Ground-state bootstrap of an anharmonic well in a magnetic field

A spinless particle of unit mass and charge moves in ℝ², with ħ = 1, in a uniform field B = 2 across the plane. H = ½(p − A)² + V, with A = ½B(−y, x) and
  V = −(x² + y²) + 0.5(x² + y²)² + 0.25x²y² − 2x².
Bound the ground energy E₀ on both sides.

Bounds, including those on V and trial energies, are rounded outwards (lower ones down, upper ones up). Widths, growth factors and percentages come from the printed numbers, and keep two significant digits.

Expanded,
  H = 0.5p_x² + 0.5p_y² − xp_y + yp_x + 0.5x⁴ + 1.25x²y² + 0.5y⁴ − 2.5x² − 0.5y².
Means are averaged over the symmetries (x, y) → (−x, −y); y → −y with complex conjugation. The equations of motion are
  i[H, x] = p_x + y
  i[H, y] = p_y − x
  i[H, p_x] = p_y − 2x³ − 2.5xy² + 5x
  i[H, p_y] = −p_x − 2.5x²y − 2y³ + y
and stationarity gives
  O = xy: ⟨xp_y⟩ + ⟨yp_x⟩ − ⟨x²⟩ + ⟨y²⟩ = 0
  O = xp_x: ⟨p_x²⟩ + ⟨xp_y⟩ + ⟨yp_x⟩ − 2⟨x⁴⟩ − 2.5⟨x²y²⟩ + 5⟨x²⟩ = 0
  O = yp_y: ⟨p_y²⟩ − ⟨xp_y⟩ − ⟨yp_x⟩ − 2.5⟨x²y²⟩ − 2⟨y⁴⟩ + ⟨y²⟩ = 0
No operator lowers the ground energy, so ⟨O†[H, O]⟩ ≥ 0:
  O = x − iy: −⟨xp_y⟩ + ⟨yp_x⟩ + ⟨x²⟩ + ⟨y²⟩ + 1 ≥ 0
  O = p_x + ip_y: −⟨p_x²⟩ − ⟨p_y²⟩ + 2⟨x³p_y⟩ − 2.5⟨x²yp_x⟩ + 2.5⟨xy²p_y⟩ − 2⟨y³p_x⟩ − 5⟨xp_y⟩ + ⟨yp_x⟩ + 4.25⟨x²⟩ + 4.25⟨y²⟩ − 3 ≥ 0
  O = p_x − ip_y: ⟨p_x²⟩ + ⟨p_y²⟩ − 2⟨x³p_y⟩ + 2.5⟨x²yp_x⟩ − 2.5⟨xy²p_y⟩ + 2⟨y³p_x⟩ + 5⟨xp_y⟩ − ⟨yp_x⟩ + 4.25⟨x²⟩ + 4.25⟨y²⟩ − 3 ≥ 0
  O = p_x − ix: −⟨p_x²⟩ + ⟨xp_y⟩ − ⟨yp_x⟩ − 2⟨x⁴⟩ − 2.5⟨x²y²⟩ + 8⟨x²⟩ + 1.25⟨y²⟩ − 2 ≥ 0
  O = p_y − iy: −⟨p_y²⟩ + ⟨xp_y⟩ − ⟨yp_x⟩ − 2.5⟨x²y²⟩ − 2⟨y⁴⟩ + 1.25⟨x²⟩ + 4⟨y²⟩ ≥ 0
Products of x and p are Weyl-ordered.

The lowest Landau level and V ≥ −4.501, which a sum of squares proves, give E₀ ≥ −3.501. With mixed moments, H equals −3.2 + 0.276x²y² + Σ v†Gv, where the positive pivots of G's Gaussian elimination show that it is a sum of squares:
  v = (y², x², 1), G = [0.5, 0.487, −1.47; 0.487, 0.5, −1.5065; −1.47, −1.5065, 4.639], pivots ≈ 0.50, 0.026, 0.10
    v†Gv = 0.5x⁴ + 0.974x²y² + 0.5y⁴ − 3.013x² − 2.94y² + 4.639
  v = (p_y, ip_x, iy, x), G = [0.5, −0.342, −1.05, −0.5; −0.342, 0.5, 0.5, 0.389; −1.05, 0.5, 2.44, 1.01; −0.5, 0.389, 1.01, 0.513], pivots ≈ 0.50, 0.27, 0.056, 0.0047
    v†Gv = 0.5p_x² + 0.5p_y² − xp_y + yp_x + 0.513x² + 2.44y² − 1.439
So E₀ ≥ −3.2.

By themselves, squares O†O with O above weight 2 add nothing, since their leading terms can't cancel. They count in the rows that impose both ⟨O†O⟩ ≥ 0 and ⟨O†[H, O]⟩ ≥ 0. The weights are 1 for x and y and 2 for each momentum. The table has the least and greatest ⟨H⟩ that the constraints allow, for all O up to a weight, from exactly checked semidefinite duals. The width between them is relative to E₀ − min V ≈ 2.92.

constraints | free moments | lower | upper | width | seconds
squares only | 9 | −3.07 | none | — | 0.02
both, weight 2 | 7 | −3.07 | 0.11 | 1.1 | 0.05
both, weight 3 | 15 | −1.70 | −0.32 | 0.47 | 0.08
both, weight 4 | 24 | −1.5842 | −1.47 | 0.039 | 0.2
both, weight 5 | 39 | −1.582974 | −1.5797 | 0.0011 | 0.6
both, weight 6 | 55 | −1.58295824 | −1.58272 | 8.2×10⁻⁵ | 2
both, weight 7 | 79 | −1.58295812 | −1.58273 | 7.8×10⁻⁵ | 9
both, weight 8 | 104 | −1.58295812 | −1.58295776 | 1.2×10⁻⁷ | 47

A trial state with 46 oscillator states a mode gives E₀ ≤ −1.58295811. With constraints left out at weight 5, each bound's distance from the opposite end of the best interval, [−1.58295812, −1.58295811], grows by the factor in brackets:

restriction | lower | upper
momenta appear in no product | −1.87 (×18000) | −0.25 (×410)
no product of two momenta | −1.5903 (×460) | −1.48 (×32)
no O above weight 2 mixes variables | −1.623 (×2500) | −1.16 (×130)
⟨O†[H, O]⟩ ≥ 0 only to weight 4, stationarity kept | −1.5842 (×78) | −1.47 (×35)
⟨O†O⟩ only to weight 4 | −1.58312 (×10) | −1.571 (×3.7)

With ⟨H⟩ at most the trial state's energy, the constraints bound other means, beside uncertified values.

mean of | certified at weight 5 | an optimum with squares only
L = xp_y − yp_x | [2.2588, 2.2610] | 2.32
x² + y² | [2.63241, 2.63318] | 3.01
x² − y² | [2.19910, 2.19957] | 2.64
(x² + y²)² | [8.4096, 8.4119] | 9.05

The trial states (x + iy)ᵐ exp(−(x² + y²)/4v) have energies
  m = 0: 0.25/v − 3v + 4.25v² ≤ 0.061 at v = 0.48
  m = 1: 0.5/v − 1 − 6v + 12.75v² ≤ −0.123 at v = 0.37
  m = 2: 0.75/v − 2 − 9v + 25.5v² ≤ 0.075 at v = 0.32
At B = 0, weight 5 and a trial state put the ground energy in [−1.80876, −1.80813], so the diamagnetic shift is in [0.225171, 0.225802]. Keeping the zero-field state adds B²⟨x² + y²⟩/8 ≈ 1.26, which is 460% above the shift's upper bound. In other fields, at weight 5:

B | E₀ | ⟨xp_y − yp_x⟩
1 | [−1.742, −1.728] | [1.031, 1.093]
3 | [−1.3596, −1.3570] | [3.4810, 3.4885]
4 | [−1.0780, −1.0763] | [4.7807, 4.7842]